Po⁴⁶⁺ with a weaker or stronger exclusion principle

Po⁴⁶⁺ (strontium-like polonium) has 38 electrons and a fixed nucleus, with H = Σᵢ(−½∇ᵢ² − 84/rᵢ) + W (continuum, nonrelativistic, atomic units), where W sums 1/rᵢⱼ over 703 pairs. Suppose that the electrons were fermions with g spin states: g = 2 is the real case, and g = 38 has the same lowest energy as bosons. Bound the lowest energy E(g) for g = 1, 2, 3, 4, 6 and 38.

Bounds on energies and on their ratios are rounded outwards (lower ones down, upper ones up). Gaps and percentages come from the printed numbers.

Without W, shell n holds gn² particles at −3528/n²:

g | shell populations | Σ 1/(2n²) | E(g) ≥
1 | 1, 4, 9, 16, 8 | 54/25 | −15241
2 | 2, 8, 18, 10 | 53/16 | −23373
3 | 3, 12, 23 | 77/18 | −30184
4 | 4, 16, 18 | 5 | −35280
6 | 6, 24, 8 | 58/9 | −45472
38 | 38 | 19 | −134064

Smearing the 38 electrons to Gaussians of width s lowers their repulsion, and their difference from a screening charge (charges q shaped like exp(−r²/a²)) has a positive Coulomb energy. Dropping that square gives Onsager's inequality W ≥ Σᵢu(rᵢ) − D, with u(r) = maxₛ[Σq erf(r/√(a² + s²))/r − 1/(√(2π)s)] and D = ΣΣqq′/√(π(a² + a′²)). That leaves independent electrons, whose lowest levels we add up. This holds for every g, with g(2l + 1) places in each level of −½∇² − 84/r + u.

For g = 1, (q, a) = (1.8, 0.028), (6.2, 0.08), (16.6, 0.21), (13.3, 0.45) gives D ≤ 2507.83 and, per electron, the lower bounds 1s −3289.42, 2s −684.79, 2p³ −675.96, 3s −243.79, 3p³ −238.62, 3d⁵ −228.45, 4s −113.26, 4p³ −110.40, 4d⁵ −104.86, 4f⁷ −97.16, 5s −63.92, 5p³ −62.38, 5d⁴ −59.46, so E(1) ≥ −10241.77 − 2507.83 ≥ −12750. Hartree–Fock for 1s 2s 2p³ 3s 3p³ 3d⁵ 4s 4p³ 4d⁵ 4f⁷ 5s 5p³ 5d⁴ gives E(1) ≤ −12623.

For g = 2, (q, a) = (1.6, 0.017), (6, 0.048), (16.9, 0.13), (13.3, 0.3) gives D ≤ 3894.11 (the unrounded sum of self-energies near 60.1, 299, 876, 235 and cross terms near 213, 233, 79.9, 826, 296, 776) and, per electron, the lower bounds 1s² −3165.99, 2s² −613.04, 2p⁶ −595.87, 3s² −210.70, 3p⁶ −202.53, 3d¹⁰ −187.23, 4s² −100.38, 4p⁶ −96.64, 4d² −89.91, so E(2) ≥ −15602.58 − 3894.11 ≥ −19497. Hartree–Fock for [Kr] 4d² gives E(2) ≤ −19230.

For g = 3, (q, a) = (2.2, 0.015), (8.2, 0.047), (14.1, 0.12), (13.4, 0.19) gives D ≤ 5208.50 and, per electron, the lower bounds 1s³ −3069.27, 2s³ −562.56, 2p⁹ −539.07, 3s³ −189.90, 3p⁹ −179.93, 3d¹¹ −161.82, so E(3) ≥ −19716.21 − 5208.50 ≥ −24925. Hartree–Fock for 1s³ 2s³ 2p⁹ 3s³ 3p⁹ 3d¹¹ gives E(3) ≤ −24528.

For g = 4, (q, a) = (2.9, 0.014), (11.3, 0.047), (9.2, 0.11), (14.6, 0.19) gives D ≤ 5976.44 and, per electron, the lower bounds 1s⁴ −2994.63, 2s⁴ −538.57, 2p¹² −509.24, 3s⁴ −185.03, 3p¹² −174.26, 3d² −156.40, so E(4) ≥ −23387.72 − 5976.44 ≥ −29365. Hartree–Fock for 1s⁴ 2s⁴ 2p¹² 3s⁴ 3p¹² 3d² gives E(4) ≤ −28869.

For g = 6, (q, a) = (2.5, 0.011), (3.9, 0.023), (20.5, 0.062), (10.9, 0.17) gives D ≤ 8041.05 and, per electron, the lower bounds 1s⁶ −2856.06, 2s⁶ −485.27, 2p¹⁸ −446.95, 3s⁶ −172.70, 3p² −160.52, so E(6) ≥ −29450.32 − 8041.05 ≥ −37492. Hartree–Fock for 1s⁶ 2s⁶ 2p¹⁸ 3s⁶ 3p² gives E(6) ≤ −36778.

For g = 38, (q, a) = (4.2, 0.0072), (20, 0.015), (13.7, 0.03) gives D ≤ 31130.76 (the unrounded sum of self-energies near 977, 10638, 2496 and cross terms near 5697, 2104, 9218) and, per electron, the lower bounds 1s³⁸ −1895.98, so E(38) ≥ −72047.24 − 31130.76 ≥ −103178. Hartree–Fock for 1s³⁸ gives E(38) ≤ −100058. By hand, 38 copies of exp(−ζr) with ζ = 84 − 5 × 37/16 = 72.4375 give −38ζ²/2 ≤ −99696.

Each gap, split by evaluating the steps in the determinant, against its exchange and self-interaction energy X (uncertified):

g | gap | gap/upper bound's size | smearing loss | dropped square | the rest | X | gap/X
1 | 127 | 1.0% | 47 | 78 | 2 | 226 | 0.56
2 | 267 | 1.4% | 118 | 147 | 2 | 284 | 0.94
3 | 397 | 1.6% | 181 | 213 | 3 | 334 | 1.2
4 | 496 | 1.7% | 225 | 267 | 4 | 354 | 1.4
6 | 714 | 1.9% | 321 | 388 | 5 | 415 | 1.7
38 | 3120 | 3.1% | 1265 | 1831 | 24 | 840 | 3.7

Thomas–Fermi theory would make E proportional to g^(2/3), which ratios of the bounds can test.

g | (g/2)^(2/3) | E(g)/E(2), certified | that scaling is
1 | 0.630 | 0.647 to 0.664 | too small
3 | 1.310 | 1.258 to 1.297 | too large
4 | 1.587 | 1.480 to 1.528 | too large
6 | 2.080 | 1.886 to 1.950 | too large
38 | 7.120 | 5.131 to 5.366 | too large

So the exclusion principle costs Po⁴⁶⁺ between 80561 and 83948 hartree.